A donor with 31 nuclei, in a field

An electron spin 1/2 has H = 40 Sᶻ + Σ A S·I (model values, MHz) with 1 × ⁷⁵As (I = 3/2, A = 15), 6 × ²⁹Si (I = 1/2, A = 8) and 24 × ²⁹Si (I = 1/2, A = 2). Bound the lowest energy E at M = Sᶻ + Σ Iᶻ = −7, 0 and 5.

Bounds are rounded outwards (lower ones down, upper ones up), and the pieces' minima and the coefficients in Hψ/ψ are rounded down. Gains and percentages come from the printed bounds.

A star of bonds has no sign problem, so by Perron–Frobenius each group's total spin K is maximal in the lowest state, K = (3/2, 3, 12). Give each a piece A S·K + βSᶻ − μm, with m = Sᶻ + Kᶻ. These sum to H − μM if Σβ = 40 + 2μ, and then E ≥ μM + the sum of their minima. Their lower Breit–Rabi levels are −A/4 − μm − ½√(A²(K+½)² + 2Aβm + β²), or AK/2 ± β/2 − μm in the stretched states m = ±(K+½). With μ = 0, β = (28, 12, 0) gives E ≥ −28.870 − 20.762 − 13.000 = −62.632 at every M.

Barta's bound is E ≥ min Hψ/ψ for any ψ > 0, with the off-diagonal elements made negative. View a group as 2K qubits with n up, and take ψ = Π zⁿ. To the diagonal energy, flip-flops add −Σ|A|z(2K − n)/2 with the electron up, and −Σ|A|n/(2z) with it down.

M = −7. The basis state Sᶻ = −1/2, Kᶻ = (3/2, 3, −11) gives E ≤ −(40 + 15×3/2 + 8×3 − 2×11)/2 = −32.25. With μ = −1.2 the minima are:
  A = 15, β = 5, at m = 0: −3.75 − ½√(30² + 5²) ≥ −18.957
  A = 8, β = 9, at m = 1/2: −2 + 0.6 − ½√(28² + 72 + 9²) ≥ −16.706
  A = 2, β = 23.6, at m = −17/2: −0.5 − 10.2 − ½√(25² − 802.4 + 23.6²) ≥ −20.442
So E ≥ −18.957 − 16.706 − 20.442 + 8.4 = −47.705. With z = (1.3, 1.3, 0.33), Hψ/ψ is at least:
  electron up, Σn = 9: −83.62 + 17.25n₁ + 9.2n₂ + 1.33n₃, least at (0, 0, 9): −71.65
  electron down, Σn = 10: 15.25 − 13.27n₁ − 7.077n₂ − 4.031n₃, least at (3, 6, 1): −71.053
So E ≥ −71.65 by Barta. Diagonalizing 56 states certifies [−40.461, −40.460], with ⟨Kᶻ⟩ ≈ (0.64, 0.86, −8.26).

M = 0. The basis state Sᶻ = −1/2, Kᶻ = (3/2, 3, −4) gives E ≤ −(40 + 15×3/2 + 8×3 − 2×4)/2 = −39.25. With μ = −0.8 the minima are:
  A = 15, β = 7, at m = 1: −3.75 + 0.8 − ½√(30² + 210 + 7²) ≥ −19.973
  A = 8, β = 6.4, at m = 3/2: −2 + 1.2 − ½√(28² + 153.6 + 6.4²) ≥ −16.441
  A = 2, β = 25, at m = −5/2: −0.5 − 2 − ½√(25² − 250 + 25²) ≥ −18.312
So E ≥ −19.973 − 16.441 − 18.312 = −54.726. With z = (1.4, 1.4, 1.4), Hψ/ψ is at least:
  electron up, Σn = 16: −113.95 + 18n₁ + 9.6n₂ + 2.4n₃, least at (0, 0, 16): −75.55
  electron down, Σn = 17: 15.25 − 12.858n₁ − 6.858n₂ − 1.715n₃, least at (3, 6, 8): −78.192
So E ≥ −78.192 by Barta. Diagonalizing 56 states certifies [−47.260, −47.259], with ⟨Kᶻ⟩ ≈ (1.03, 1.89, −2.58).

M = 5. The basis state Sᶻ = −1/2, Kᶻ = (3/2, 3, 1) gives E ≤ −(40 + 15×3/2 + 8×3 + 2×1)/2 = −44.25. With μ = −0.6 the minima are:
  A = 15, β = 13, at m = 1: −3.75 + 0.6 − ½√(30² + 390 + 13²) ≥ −22.249
  A = 8, β = 4.8, at m = 5/2: −2 + 1.5 − ½√(28² + 192 + 4.8²) ≥ −16.304
  A = 2, β = 21, at m = 3/2: −0.5 + 0.9 − ½√(25² + 126 + 21²) ≥ −16.863
So E ≥ −22.249 − 16.304 − 16.863 − 3 = −58.416. With z = (1.6, 1.6, 3.3), Hψ/ψ is at least:
  electron up, Σn = 21: −168.85 + 19.5n₁ + 10.4n₂ + 4.3n₃, least at (0, 0, 21): −78.55
  electron down, Σn = 22: 15.25 − 12.188n₁ − 6.5n₂ − 1.304n₃, least at (3, 6, 13): −77.266
So E ≥ −78.55 by Barta. Diagonalizing 56 states certifies [−51.060, −51.059], with ⟨Kᶻ⟩ ≈ (1.20, 2.31, 1.88).

Each bound's distance from the upper end of E's enclosure, relative to that end's gain below the basis state. The last two bounds optimize a log ψ that is quadratic in the n's:
M | gain | pieces | Barta | quadratic, lower | quadratic, upper
−7 | 8.21 | 88% | 380% | −41.73 (15%) | −40.431 (0.35%)
0 | 8.009 | 93% | 386% | −49.17 (24%) | −47.209 (0.62%)
5 | 6.809 | 108% | 404% | −52.99 (28%) | −51.008 (0.75%)